The lowest band of an electron near a hard edge in a reversing magnetic field

H = −∂²/∂x² + (−i∂/∂y − A(x))² + V(x) acts in the continuum half-plane, with ψ = 0 at x = 0. The field B = A′ is −1 for 0 < x < 2, −0.5 for 2 < x < 3 and 1 for x > 3, and A(0) = 0. V is 0.5 for 0 < x < 2 and 0.5 for 2 < x < 3, and otherwise 0. Enclose E, the bottom of the spectrum.

Bounds are rounded outwards (lower ones down, upper ones up), and the least values of G and the parabolas' minima are rounded down. Gaps come from the printed numbers.

Here A = −x, −½x − 1 and x − 5.5 in turn. For ψ = e^(iky)f(x), the potential for f is (A − k)² + V, with lowest level E(k). The commutator of the two velocities gives H ≥ B + V ≥ −0.5. Keeping some kinetic energy, H ≥ −0.75∂²/∂x² + ½B + V, a potential with steps 0, 0.25 and 0.5 whose spectrum starts above 0.447.

From above, take f = 6x − x² on 0 < x < 6, and 0 elsewhere.
x | ∫f² | ∫f′² | ∫Af² | ∫A²f²
0 to 2 | 272/5 | 104/3 | −1168/15 | 4224/35
2 to 3 | 376/5 | 4/3 | −2039/12 | 161897/420
3 to 6 | 648/5 | 36 | −405/2 | 25839/70
The best k is ⟨A⟩ ≈ −1.7372, with energy 0.2778 + 3.3769 − 3.0179 + 0.2500 (the last from V), so E ≤ 0.887.

At k = −1.9, for any continuous F, expanding ∫(f′ + Ff)² ≥ 0 bounds E(k) by the least of G = F′ − F² + (A + 1.9)² + V.
x | F | G | least
0 to 0.5 | −1 − 0.36x | 2.75 − 4.52x + 0.8704x² | 0.707
0.5 to 1 | −1.36 + 0.36x | 2.6204 − 2.8208x + 0.8704x² | 0.670
1 to 1.5 | −1.56 + 0.56x | 2.2364 − 2.0528x + 0.6864x² | 0.701
1.5 to 2 | −1.5 + 0.52x | 2.38 − 2.24x + 0.7296x² | 0.660
2 to 2.5 | −1.18 + 0.36x | 0.2776 − 0.0504x + 0.1204x² | 0.658
2.5 to 3 | −0.58 + 0.12x | 1.0936 − 0.7608x + 0.2356x² | 0.664
3 to 3.5 | −2.26 + 0.68x | 8.5324 − 4.1264x + 0.5376x² | 0.675
3.5 to 4 | −2.54 + 0.76x | 7.2684 − 3.3392x + 0.4224x² | 0.669
4 to 4.5 | −2.54 + 0.76x | 7.2684 − 3.3392x + 0.4224x² | 0.670
4.5 to 5 | −2 + 0.64x | 9.6 − 4.64x + 0.5904x² | 0.675
above 5 | −3.8 + x | −0.48 + 0.4x | 1.520
So E(−1.9) ≥ 0.658, against an uncertified estimate of 0.789.

Outside −5 ≤ k ≤ 2.5, |A − k| ≥ 2.5 for 0 ≤ x ≤ 3. Any zero of A − k then has 2.5 magnetic lengths of uniform field on each side. Cut out with Neumann ends, that oscillator starts above 0.98|B|, and the potential is higher everywhere else, so E(k) ≥ 0.98. In between, E(k) − k² is a minimum of functions linear in k, so it's concave and lies above its chords. Fine step potentials bound E(k) at each node:
k | E(k) ≥ | parabola below E back to the last node (rounded) | its minimum
−5 | 9.077 | – | –
−2.6 | 1.171 | k² + 4.3058k + 5.6062 | 1.171 at −2.6
−2 | 0.800 | k² + 3.9817k + 4.7633 | 0.800 at −2
−1.87 | 0.787 | k² + 3.7700k + 4.3400 | 0.786 at −1.89
−1.8 | 0.789 | k² + 3.6986k + 4.2064 | 0.786 at −1.849
−1.6 | 0.820 | k² + 3.5550k + 3.9480 | 0.788 at −1.78
−1 | 0.965 | k² + 2.8417k + 2.8067 | 0.787 at −1.42
−0.2 | 0.999 | k² + 1.2425k + 1.2075 | 0.821 at −0.62
0.7 | 0.999 | k² − 0.5000k + 0.8590 | 0.796 at 0.25
1.6 | 0.999 | k² − 2.3000k + 2.1190 | 0.796 at 1.15
2.5 | 0.999 | k² − 4.1000k + 4.9990 | 0.796 at 2.05
The weakest stretch, −1.87 to −1.8, gives E ≥ 0.786.

Finite elements at k = −1.858 give E ≤ 0.787938. Adding nodes where the bound is weakest, with each E(k) bounded to five places:
nodes | weakest k | lower | gap/max abs(B) | seconds
2 | −0.71 | −10 | 11 | 0.5
4 | −1.99 | −0.01 | 0.80 | 0.8
7 | −1.58 | 0.62 | 0.17 | 1
11 | −1.85 | 0.78746 | 4.8e-4 | 2
13 | −1.86 | 0.787847 | 9.1e-5 | 2
With 13 nodes, the parabolas stay above the unrounded upper bound outside [−1.87, −1.8], so any minimizing k lies there.

At k = −1.858, ⟨x⟩ ≈ 3.15, ⟨(A − k)²⟩ ≈ 0.263 and E″ ≈ 1.1, and the regions hold 0.1228, 0.2922 and 0.5850 of the state (uncertified). The band dips at least 0.212 below the bulk Landau level 1.